Li₃Be¹²⁺ as a kite: a lower bound from the local energy of a combination of Slater functions

An electron moves around these fixed nuclei, with positions (x, y, z) in bohr:
  1: charge 4 at (0.282, 0, 0)
  2: charge 3 at (−0.366, 0, 0)
  3: charge 3 at (−0.15, 0.216, 0)
  4: charge 3 at (−0.15, −0.216, 0)
E is the ground-state energy. In atomic units, without the constant repulsion between the nuclei, H = −∇²/2 + V, where V is the sum over the nuclei of −(charge)/(distance from the nucleus). Write Δ for ∇².
A variational calculation with many Gaussians gives E ≈ −30.92 (computed). The task is to prove a lower bound without a basis set.

Terms that are alike share a coefficient, and are written as sums:
  Σ is over all the nuclei
  Σ_A is over nucleus 1
  Σ_B is over nucleus 2
  Σ_C is over nuclei 3 and 4
  Σ_K is over the pairs (2, 3) and (2, 4), 0.31 apart
  Σ_L is over the pair (3, 4), 0.43 apart
  Σ_M is over the pairs (1, 3) and (1, 4), 0.48 apart
  Σ_N is over the pair (1, 2), 0.65 apart
Inside a sum, a is the electron's distance from the first nucleus and b from the second. So |∇a| = 1 and Δa = 2/a, and c = ∇a·∇b is the cosine of the angle between the directions to the two nuclei. Also r² = x² + y² + z².

For a positive function P, which may have cusps but no kink across a surface, the local energy of φ = P is
  W = Hφ/φ = V − ΔP/(2P).
For any state ψ, integration by parts gives ⟨ψ|H − W|ψ⟩ = ∫|∇ψ − ψ∇φ/φ|²/2 ≥ 0, so E ≥ inf W (Barta's inequality). If P is a linear combination of fixed functions, W ≥ a given bound is one linear constraint on the coefficients for each point, so the best bound comes from linear programs, and needs no integrals. Only a few constraints are active. Adding a multiple of f to P changes W at the rate ((V − W)f − Δf/2)/P. The sum of these rates, weighted by the active constraints' Lagrange multipliers, is the rate at which the best bound starts to change, so it gives the coefficient's sign. The exception is an f that outgrows P far away, as a negative coefficient would then make P negative. Limits are for ε → 0⁺. Where W diverges, the constraint is that its leading coefficient is not negative, and the rates are those of that coefficient. The rates use the printed coefficients. Multipliers and optimized values are only computed. The multipliers add up to 1, apart from those where W diverges, and negligible ones are left out. “Proved” means that P > 0 and W ≥ the bound were verified for all configurations by interval arithmetic on boxes, with 1/r as a coordinate far away, and with each pole bounded through its coefficient. Proved bounds are rounded down, and the gaps and their percentages come from the bounds and E as printed.

Far away, W tends to −k²/2 if P falls off as exp(−kr), so the bound can only approach E if k ≤ √(−2E) ≈ 7.86. Start with equal orbitals on all the nuclei, P = Σ(exp(−7.2a)). At a nucleus, W has a pole with coefficient 7.2/P minus the charge. For one nucleus of each kind:
  nucleus 1: P ≈ 1.071, coefficient 2.723
  nucleus 2: P ≈ 1.231, coefficient 2.849
  nucleus 3: P ≈ 1.186, coefficient 3.071
No pole is negative, and E ≥ −45.4 is proved, which leaves a gap of 14 to the computed E. W is lowest at (−0.01, 0, 0), 0.26 from nuclei 3 and 4, which is constraint (1).

Each new term comes from a scan of simple ones, with exponents and constants sized from the variational calculation. Every candidate in turn is added, with all the coefficients roughly optimized, and is set aside if that fails or makes them very large. One of the rest is picked by how close its bound comes to the computed E, with a penalty for a long formula. The other candidates shown are sampled afterwards, favouring those that gain, but leaving out any that beat it or nearly tie. Pairs of the candidates shown are tried too, though some may be skipped. A pair is kept only if it looks clearly better than those tried that include the term picked and have no tiny coefficient. The search also tries dropping a term that it added earlier. These tries are reported only when they are adopted.

Round 1. About 130 candidates are tried for a term βf, including these:
  f = Σ_M(exp(−3.6a − 3.6b)/(a + b)), Δf = Σ_M((−7.2/(a(a + b)) − 7.2/(b(a + b)) + 25.92(1 + c)/(a + b) − 2/(a(a + b)²) − 2/(b(a + b)²) + 14.4(1 + c)/(a + b)² + 4(1 + c)/(a + b)³) exp(−3.6a − 3.6b)).
  f = Σ_N(exp(−1.44a − 5.76b)), Δf = Σ_N((−2.88/a − 11.52/b + 2.0736(17 + 8c)) exp(−1.44a − 5.76b)).
  f = Σ_N(exp(−3.6a − 3.6b)), Δf = Σ_N((−7.2/a − 7.2/b + 25.92(1 + c)) exp(−3.6a − 3.6b)).
  f = Σ_L((a − b)² exp(−3.6a − 3.6b)), Δf = Σ_L((4(a − b)/a − 7.2(a − b)²/a − 4(a − b)/b − 7.2(a − b)²/b + 4(1 − c) + 25.92(1 + c)(a − b)²) exp(−3.6a − 3.6b)).
With all the coefficients optimized again:
  f | rate at (1) | best β | bound
  Σ_M(exp(−3.6a − 3.6b)/(a + b)) | 24 | 0.20 | −44.6
  Σ_N(exp(−1.44a − 5.76b)) | 1.9 | 7.5 | −39.3
  Σ_N(exp(−3.6a − 3.6b)) | 4.2 | 7.7 | −36.5
  Σ_L((a − b)² exp(−3.6a − 3.6b)) | −0.86 | −12 | −39.6
Keep Σ_N(exp(−3.6a − 3.6b)), so that P = Σ(exp(−7.2a)) + β Σ_N(exp(−3.6a − 3.6b)).
With β = 8, E ≥ −36.5 is proved, which leaves a gap of 5.6.
At the optimum, the active constraint is:
  (1) (−0.18, 0.103, 0), 0.12 from nucleus 3: multiplier 1

Round 2. About 130 candidates are tried for a term γf, including these:
  f = Σ_C(exp(−10a)), Δf = Σ_C((100 − 20/a) exp(−10a)).
  f = Σ_M(exp(−3.6a − 3.6b)/(a + b)).
  f = Σ_K(exp(−1.44a − 5.76b)), Δf = Σ_K((−2.88/a − 11.52/b + 2.0736(17 + 8c)) exp(−1.44a − 5.76b)).
  f = Σ_B(a² exp(−10a)), Δf = Σ_B((6 − 60a + 100a²) exp(−10a)).
  f = Σ_C(a exp(−7.2a)), Δf = Σ_C((2/a − 28.8 + 51.84a) exp(−7.2a)). It outgrows P far away, so γ ≥ 0.
  f = Σ_L((a − b)² exp(−3.6a − 3.6b)).
  f = Σ_L(b² exp(−7.2a) + a² exp(−7.2b)), Δf = Σ_L((6 − 14.4b²/a + 51.84b² − 28.8bc) exp(−7.2a) + (6 − 14.4a²/b + 51.84a² − 28.8ac) exp(−7.2b)). It outgrows P far away, so γ ≥ 0.
With all the coefficients optimized again:
  f | rate at (1) | best γ | bound
  Σ_C(exp(−10a)) | 2.0 | 0.66 | −35.6
  Σ_M(exp(−3.6a − 3.6b)/(a + b)) | −0.98 | no gain (meaning under about 1% of what is left to gain)
  Σ_K(exp(−1.44a − 5.76b)) | 4.5 | 2.0 | −33.5
  Σ_B(a² exp(−10a)) | 0.013 | 35 | −36.0
  Σ_C(a exp(−7.2a)) | −0.16 | no gain
  Σ_L((a − b)² exp(−3.6a − 3.6b)) | −0.12 | −5.6 | −36.0
  Σ_L(b² exp(−7.2a) + a² exp(−7.2b)) | −2.1 | no gain
Keep Σ_K(exp(−1.44a − 5.76b)), so that P = Σ(exp(−7.2a)) + β Σ_N(exp(−3.6a − 3.6b)) + γ Σ_K(exp(−1.44a − 5.76b)).
With γ = 2 and β = 15, E ≥ −33.5 is proved, which leaves a gap of 2.6.
At the optimum, the active constraints are:
  (1) (−0.08, 0.1, 0), 0.14 from nucleus 3: multiplier 0.53
  (2) (−0.51, 0.1, 0.13), 0.22 from nucleus 2: multiplier 0.47

Round 3. About 130 candidates are tried for a term δf, including these:
  f = Σ_K((a − b)² exp(−3.6a − 3.6b)), Δf = Σ_K((4(a − b)/a − 7.2(a − b)²/a − 4(a − b)/b − 7.2(a − b)²/b + 4(1 − c) + 25.92(1 + c)(a − b)²) exp(−3.6a − 3.6b)).
  f = Σ_N(exp(−1.44a − 5.76b)).
  f = Σ_L(b exp(−7.2a) + a exp(−7.2b)), Δf = Σ_L((2/b − 14.4b/a + 51.84b − 14.4c) exp(−7.2a) + (2/a − 14.4a/b + 51.84a − 14.4c) exp(−7.2b)). It outgrows P far away, so δ ≥ 0.
  f = Σ_M((a − b)² exp(−3.6a − 3.6b)), Δf = Σ_M((4(a − b)/a − 7.2(a − b)²/a − 4(a − b)/b − 7.2(a − b)²/b + 4(1 − c) + 25.92(1 + c)(a − b)²) exp(−3.6a − 3.6b)).
  f = Σ_M((b − a) exp(−7.2b)), Δf = Σ_M((−2/a + 2/b − 14.4(b − a)/b + 14.4(c − 1) + 51.84(b − a)) exp(−7.2b)).
With all the coefficients optimized again:
  f | rates at (1), (2) | weighted sum | best δ | bound
  Σ_K((a − b)² exp(−3.6a − 3.6b)) | −0.044, 0.14 | 0.042 | 1.4 | −33.45
  Σ_N(exp(−1.44a − 5.76b)) | −0.24, 0.51 | 0.11 | 0.79 | −33.44
  Σ_L(b exp(−7.2a) + a exp(−7.2b)) | −1.3, −0.16 | −0.76 | no gain
  Σ_M((a − b)² exp(−3.6a − 3.6b)) | −0.077, −0.021 | −0.051 | −4.0 | −33.33
  Σ_M((b − a) exp(−7.2b)) | 1.0, 0.25 | 0.65 | 1.6 | −32.96
Keep Σ_M((b − a) exp(−7.2b)), so that P = Σ(exp(−7.2a)) + β Σ_N(exp(−3.6a − 3.6b)) + γ Σ_K(exp(−1.44a − 5.76b)) + δ Σ_M((b − a) exp(−7.2b)).
With δ = 1.6, γ = 2 and β = 10, E ≥ −33.1 is proved, which leaves a gap of 2.2.
At the optimum, the active constraints are:
  (1) (−0.41, 0.14, 0.21), 0.26 from nucleus 2: multiplier 1
  (2) (ε − 0.15, 0.216, 0), on nucleus 3: the coefficient of 1/ε in W, multiplier 0.2

Round 4. So far k = 7.2. Try other values in P = Σ(exp(−ka)) + β Σ_N(exp(−0.5ka − 0.5kb)) + γ Σ_K(exp(−0.2ka − 0.8kb)) + δ Σ_M((b − a) exp(−kb)), optimizing the coefficients for each:
  k = 5.6: −37.22
  k = 6.2: −34.34
  k = 6.8: −32.45
  k = 7.2: −32.96
  k = 7.3: −33.26
  k = 7.8: −35.30
Keep k = 6.8, so that P = Σ(exp(−6.8a)) + β Σ_N(exp(−3.4a − 3.4b)) + γ Σ_K(exp(−1.36a − 5.44b)) + δ Σ_M((b − a) exp(−6.8b)).
With δ = 1.8, γ = 3.1 and β = 12, E ≥ −32.48 is proved, which leaves a gap of 1.6.
At the optimum, the active constraints are:
  (1) (−0.13, 0.05, 0), 0.17 from nucleus 3: multiplier 0.64
  (2) (−0.47, 0, 0.13), 0.17 from nucleus 2: multiplier 0.36
  (3) (ε − 0.15, 0.216, 0), on nucleus 3: the coefficient of 1/ε in W, multiplier 0.86

Round 5. About 130 candidates are tried for a term ηf, including these:
  f = Σ_L(exp(−6.8b)/(0.3 + a) + exp(−6.8a)/(0.3 + b)), Δf = Σ_L((−13.6/(a(0.3 + b)) + 46.24/(0.3 + b) − 2/(b(0.3 + b)²) + 13.6c/(0.3 + b)² + 2/(0.3 + b)³) exp(−6.8a) + (−13.6/(b(0.3 + a)) + 46.24/(0.3 + a) − 2/(a(0.3 + a)²) + 13.6c/(0.3 + a)² + 2/(0.3 + a)³) exp(−6.8b)).
  f = Σ_K(ab exp(−3.4a − 3.4b)), Δf = Σ_K((2a/b + 2b/a − 6.8a(2 + c) − 6.8b(2 + c) + 2c + 23.12ab(1 + c)) exp(−3.4a − 3.4b)). It outgrows P far away, so η ≥ 0.
  f = Σ_A(a exp(−10a)), Δf = Σ_A((2/a − 40 + 100a) exp(−10a)).
  f = Σ_L((a − b)² exp(−3.4a − 3.4b)), Δf = Σ_L((4(a − b)/a − 6.8(a − b)²/a − 4(a − b)/b − 6.8(a − b)²/b + 4(1 − c) + 23.12(1 + c)(a − b)²) exp(−3.4a − 3.4b)).
  f = Σ_N(ab exp(−5a − 5b)), Δf = Σ_N((2a/b + 2b/a − 10a(2 + c) − 10b(2 + c) + 2c + 50ab(1 + c)) exp(−5a − 5b)).
  f = Σ_K(exp(−3.4a − 3.4b)), Δf = Σ_K((−6.8/a − 6.8/b + 23.12(1 + c)) exp(−3.4a − 3.4b)).
  f = Σ_A(exp(−6.8a)), Δf = Σ_A((46.24 − 13.6/a) exp(−6.8a)).
With all the coefficients optimized again:
  f | rates at (1), (2), (3) | weighted sum | best η | bound
  Σ_L(exp(−6.8b)/(0.3 + a) + exp(−6.8a)/(0.3 + b)) | 3.1, −1.8, 1.5 | 2.6 | 0.091 | −32.27
  Σ_K(ab exp(−3.4a − 3.4b)) | −0.072, 0.0018, −0.041 | −0.081 | no gain
  Σ_A(a exp(−10a)) | −0.053, −0.0081, −0.0034 | −0.040 | −1.0 | −32.41
  Σ_L((a − b)² exp(−3.4a − 3.4b)) | −0.24, −0.050, 0.063 | −0.12 | −7.4 | −31.87
  Σ_N(ab exp(−5a − 5b)) | 0.00099, 0.0065, −0.0025 | 0.00082 | no gain
  Σ_K(exp(−3.4a − 3.4b)) | 0.022, 0.62, −0.030 | 0.21 | 0.33 | −32.43
  Σ_A(exp(−6.8a)) | −0.47, −0.078, −0.033 | −0.36 | −0.15 | −32.40
Keep Σ_L((a − b)² exp(−3.4a − 3.4b)), so that P = Σ(exp(−6.8a)) + β Σ_N(exp(−3.4a − 3.4b)) + γ Σ_K(exp(−1.36a − 5.44b)) + δ Σ_M((b − a) exp(−6.8b)) + η Σ_L((a − b)² exp(−3.4a − 3.4b)).
With η = −7.4, δ = 1.2, γ = 2.4 and β = 7.6, E ≥ −31.89 is proved, which leaves a gap of 0.97.
At the optimum, the active constraints are:
  (1) (−0.34, 0.07, 0.19), 0.20 from nucleus 2: multiplier 0.72
  (2) (0.01, 0.17, 0), 0.17 from nucleus 3: multiplier 0.25
  (3) (−0.15, 0.24, 0), 0.024 from nucleus 3: multiplier 0.03

Round 6. About 130 candidates are tried for a term ζf, including these:
  f = Σ_N(exp(−5.44a − 1.36b)), Δf = Σ_N((−10.88/a − 2.72/b + 1.8496(17 + 8c)) exp(−5.44a − 1.36b)).
  f = Σ_M(b² exp(−6.8a)), Δf = Σ_M((6 − 13.6b²/a + 46.24b² − 27.2bc) exp(−6.8a)). It outgrows P far away, so ζ ≥ 0.
  f = Σ_C(a exp(−6.8a)), Δf = Σ_C((2/a − 27.2 + 46.24a) exp(−6.8a)). It outgrows P far away, so ζ ≥ 0.
  f = Σ_B(exp(−10a)), Δf = Σ_B((100 − 20/a) exp(−10a)).
  f = Σ_L((a − b) exp(−6.8a) + (b − a) exp(−6.8b)), Δf = Σ_L((2/a − 13.6(a − b)/a − 2/b + 13.6(c − 1) + 46.24(a − b)) exp(−6.8a) + (−2/a + 2/b − 13.6(b − a)/b + 13.6(c − 1) + 46.24(b − a)) exp(−6.8b)).
With all the coefficients optimized again:
  f | rates at (1), (2), (3) | weighted sum | best ζ | bound
  Σ_N(exp(−5.44a − 1.36b)) | −0.14, −0.25, −2.3 | −0.23 | −0.42 | −31.82
  Σ_M(b² exp(−6.8a)) | −0.036, −0.66, −0.45 | −0.20 | no gain
  Σ_C(a exp(−6.8a)) | 0.094, 0.16, −13 | −0.28 | no gain
  Σ_B(exp(−10a)) | −0.71, −0.36, −2.4 | −0.67 | −0.34 | −31.67
  Σ_L((a − b) exp(−6.8a) + (b − a) exp(−6.8b)) | 0.71, 0.38, −39 | −0.56 | −0.28 | −31.84
Keep Σ_B(exp(−10a)), so that P = Σ(exp(−6.8a)) + β Σ_N(exp(−3.4a − 3.4b)) + γ Σ_K(exp(−1.36a − 5.44b)) + δ Σ_M((b − a) exp(−6.8b)) + η Σ_L((a − b)² exp(−3.4a − 3.4b)) + ζ Σ_B(exp(−10a)).
With ζ = −0.34, η = −5.7, δ = 1.15, γ = 1.89 and β = 6.6, E ≥ −31.68 is proved, which leaves a gap of 0.76.
At the optimum, the active constraints are:
  (1) (−0.34, 0.08, 0.15), 0.17 from nucleus 2: multiplier 0.45
  (2) (0.12, 0.21, 0), 0.27 from nuclei 1 and 3: multiplier 0.25
  (3) (−0.127, 0.136, 0.119), 0.15 from nucleus 3: multiplier 0.24
  (4) (−0.17, 0.26, 0), 0.048 from nucleus 3: multiplier 0.04
  (5) (−0.42, 0, 0), 0.054 from nucleus 2: multiplier 0.02

Round 7. About 130 candidates are tried for a term κf, including these:
  f = Σ_N(exp(−3.4a − 6.8b)), Δf = Σ_N((−6.8/a − 13.6/b + 11.56(5 + 4c)) exp(−3.4a − 6.8b)).
  f = Σ_A(exp(−6.8a)).
  f = Σ_M((a − b) exp(−6.8a)), Δf = Σ_M((2/a − 13.6(a − b)/a − 2/b + 13.6(c − 1) + 46.24(a − b)) exp(−6.8a)).
  f = Σ_M(ab exp(−3.4a − 3.4b)), Δf = Σ_M((2a/b + 2b/a − 6.8a(2 + c) − 6.8b(2 + c) + 2c + 23.12ab(1 + c)) exp(−3.4a − 3.4b)). It outgrows P far away, so κ ≥ 0.
With all the coefficients optimized again:
  f | rates at (1), (2), (3), (4), (5) | weighted sum | best κ | bound
  Σ_N(exp(−3.4a − 6.8b)) | 0.069, −0.037, −0.057, −0.57, 1.2 | 0.0093 | no gain
  Σ_A(exp(−6.8a)) | −0.22, −0.55, −0.68, −1.1, −0.31 | −0.45 | −0.23 | −31.60
  Σ_M((a − b) exp(−6.8a)) | −0.069, 2.2, 0.23, −0.16, −0.19 | 0.56 | 0.29 | −31.54
  Σ_M(ab exp(−3.4a − 3.4b)) | −0.036, 0.088, −0.13, −0.91, −0.34 | −0.069 | no gain
Keep Σ_M((a − b) exp(−6.8a)), so that P = Σ(exp(−6.8a)) + β Σ_N(exp(−3.4a − 3.4b)) + γ Σ_K(exp(−1.36a − 5.44b)) + δ Σ_M((b − a) exp(−6.8b)) + η Σ_L((a − b)² exp(−3.4a − 3.4b)) + ζ Σ_B(exp(−10a)) + κ Σ_M((a − b) exp(−6.8a)).
With κ = 0.28, ζ = −0.33, η = −8.2, δ = 1.03, γ = 1.83 and β = 5.1, E ≥ −31.57 is proved, which leaves a gap of 0.65.

In all, P = Σ(exp(−6.8a)) + 5.1 Σ_N(exp(−3.4a − 3.4b)) + 1.83 Σ_K(exp(−1.36a − 5.44b)) + 1.03 Σ_M((b − a) exp(−6.8b)) − 8.2 Σ_L((a − b)² exp(−3.4a − 3.4b)) − 0.33 Σ_B(exp(−10a)) + 0.28 Σ_M((a − b) exp(−6.8a))
gives E ≥ −31.57. The gap is 2.1% of the binding energy, −E.